²⁸Al in the d5/2–s1/2 shell model with a Gaussian force, spin 2

²⁸Al is modelled as five protons and seven neutrons outside an inert ¹⁶O core, in the finite basis of the orbits 0d5/2 and 1s1/2 at ε = 0 and 0.9 MeV. They interact only through the force v exp(−r₁₂²/(0.8 b)²), for oscillator orbitals of length b, with v = −48, −32, −8 and 20 MeV in triplet-even, singlet-even, triplet-odd and singlet-odd states. Bound E, the lowest of the 14 levels with spin I = 2.

Bounds are rounded outwards (lower ones down, upper ones up). Gaps come from the printed numbers.

Diagonal elements of the interaction V, in MeV:
d5/2–d5/2, J = 0…5: −1.98, −1.19, −0.71, −1.04, −0.40, −2.24
d5/2–s1/2, J = 2, 3: −0.57, −2.08 (T = 0) and −0.90, −0.17 (T = 1)
s1/2–s1/2, J = 0, 1: −1.65, −2.47
Between J = 0 pairs in d5/2, s1/2, V ≈ [−1.98, −0.61; −0.61, −1.65].

Average over all determinants of protons (d5/2)⁵, neutrons (d5/2)⁶ (s1/2)¹. Pair counts times means of the unrounded V, isospin 0 then 1, are 17.5·(−1.6887) + 37.5·(−0.6057) for d5/2–d5/2 and 2.5·(−1.4544) + 8.5·(−0.4764) for d5/2–s1/2. With Σε = 0.9, this centroid, taken without regard to spin, is −59.05.

H is the sum over 66 pairs of V + (ε₁ + ε₂)/11, whose lowest eigenvalues, with their (J, T), are at least −2.583 (1, 0), −2.546 (3, 0), −2.390 (0, 1), −2.241 (5, 0) and −1.180 (2, 1). So E ≥ 66·(−2.583) ≥ −170.48. By Yang's bound one pair state holds at most 12·6/(2·16) = 9/4 pairs, so filling the multiplets gives E ≥ (27/4)·(−2.583) + (63/4)·(−2.546) + (27/4)·(−2.390) + (99/4)·(−2.241) + 12·(−1.180) ≥ −143.30.

Minimizing ⟨H⟩ over two-body density matrices that obey necessary conditions gives a lower bound. Coupled to good angular momentum, the matrix has 16 entries, with ⟨I²⟩ = 6 (which fixes the spin only on average) and ⟨T²⟩ ≥ 2. D, Q and G require ⟨O†O⟩ ≥ 0 for O = aa, a†a† and a†a, and T1 and T2 require ⟨O†O + OO†⟩ ≥ 0 for a†a†a† and a†a†a, in blocks labelled by the rank and isospin of O. Where a row's optimum clearly violates a block not yet imposed, one is named. The last row gives up isospin averaging, to fix exactly Z = 5 valence protons.
conditions | blocks, largest size | E ≥ | gap | violated eigenvalue | time
D | 8, 2 | −146.32 | 4974% | G(1, 0): −14 | 8 ms
DQ | 16, 2 | −66.40 | 327% | G(1, 0): −0.50 | 10 ms
DG | 20, 3 | −67.22 | 375% | Q(3, 0): −0.28 | 20 ms
DQG | 28, 3 | −63.23 | 143% | T2(5/2, 1/2): −0.057 | 20 ms
+T1 | 40, 6 | −63.23 | 143% | T2(5/2, 1/2): −0.057 | 30 ms
+T2 | 55, 18 | −62.66 | 110% | – | 60 ms
+sharp Z | 62, 36 | −61.69 | 53% | – | 0.2 s
From above, diagonalization (51 states, 10 ms) gives −60.77. So −61.69 ≤ E ≤ −60.77 MeV, with the lower bound from the +sharp Z row, whose own certificate isn't printed. Gaps to that upper bound are shares of 1.72 MeV, the trial state's gain below the centroid.

In the trial state, the DQG certificate's squares make up its gap of 2.46 MeV (G 73%, Q 27%). Of its 12 G blocks, these matter most. Listed, from unrounded values, are the lowest eigenvalue at the DQ optimum, the MeV lost if the block is dropped, its squares' value in the trial state, and the main transitions in its leading square.
block | eigenvalue | loss | value | transitions
(1, 0) | −0.50 | 0.97 | 0.21 | 100% s1/2→s1/2
(3, 0) | −0.31 | 0.46 | 1.06 | 42% d5/2→d5/2, 29% s1/2→d5/2, 29% d5/2→s1/2
(5, 0) | −0.17 | 0.18 | 0.47 | 100% d5/2→d5/2
(2, 0) | −0.31 | 0.028 | 0.06 | 50% d5/2→s1/2, 50% s1/2→d5/2

The orbits' occupations (uncertified), and the number of pairs in the fullest J = 0 isotriplet:
optimum | d5/2 | s1/2 | pairs
DQ | 9.00 | 3.00 | 5.50
DQG | 9.00 | 3.00 | 3.47
+T1 | 9.00 | 3.00 | 3.47
+T2 | 9.26 | 2.74 | 3.08
diagonalization | 8.63 | 3.37 | 2.29

The lowest level of each of these spins, with the same H, has these two lower bounds and upper bound:
I | DQG | +T2, proton number fixed exactly | E ≤
0 | −63.45 | −61.32 | −59.66
1 | −63.38 | −61.65 | −60.03
2 | −63.23 | −61.69 | −60.77
3 | −62.99 | −61.53 | −60.68
4 | −62.62 | −61.19 | −60.48
5 | −62.01 | −60.67 | −60.19
6 | −61.24 | −59.91 | −58.85
These figures can't order I = 0, 1, 3 or 4 against I = 2. Above the I = 2 level, I = 5 lies at 0.10 to 1.50 and I = 6 lies at 0.86 to 2.84 MeV.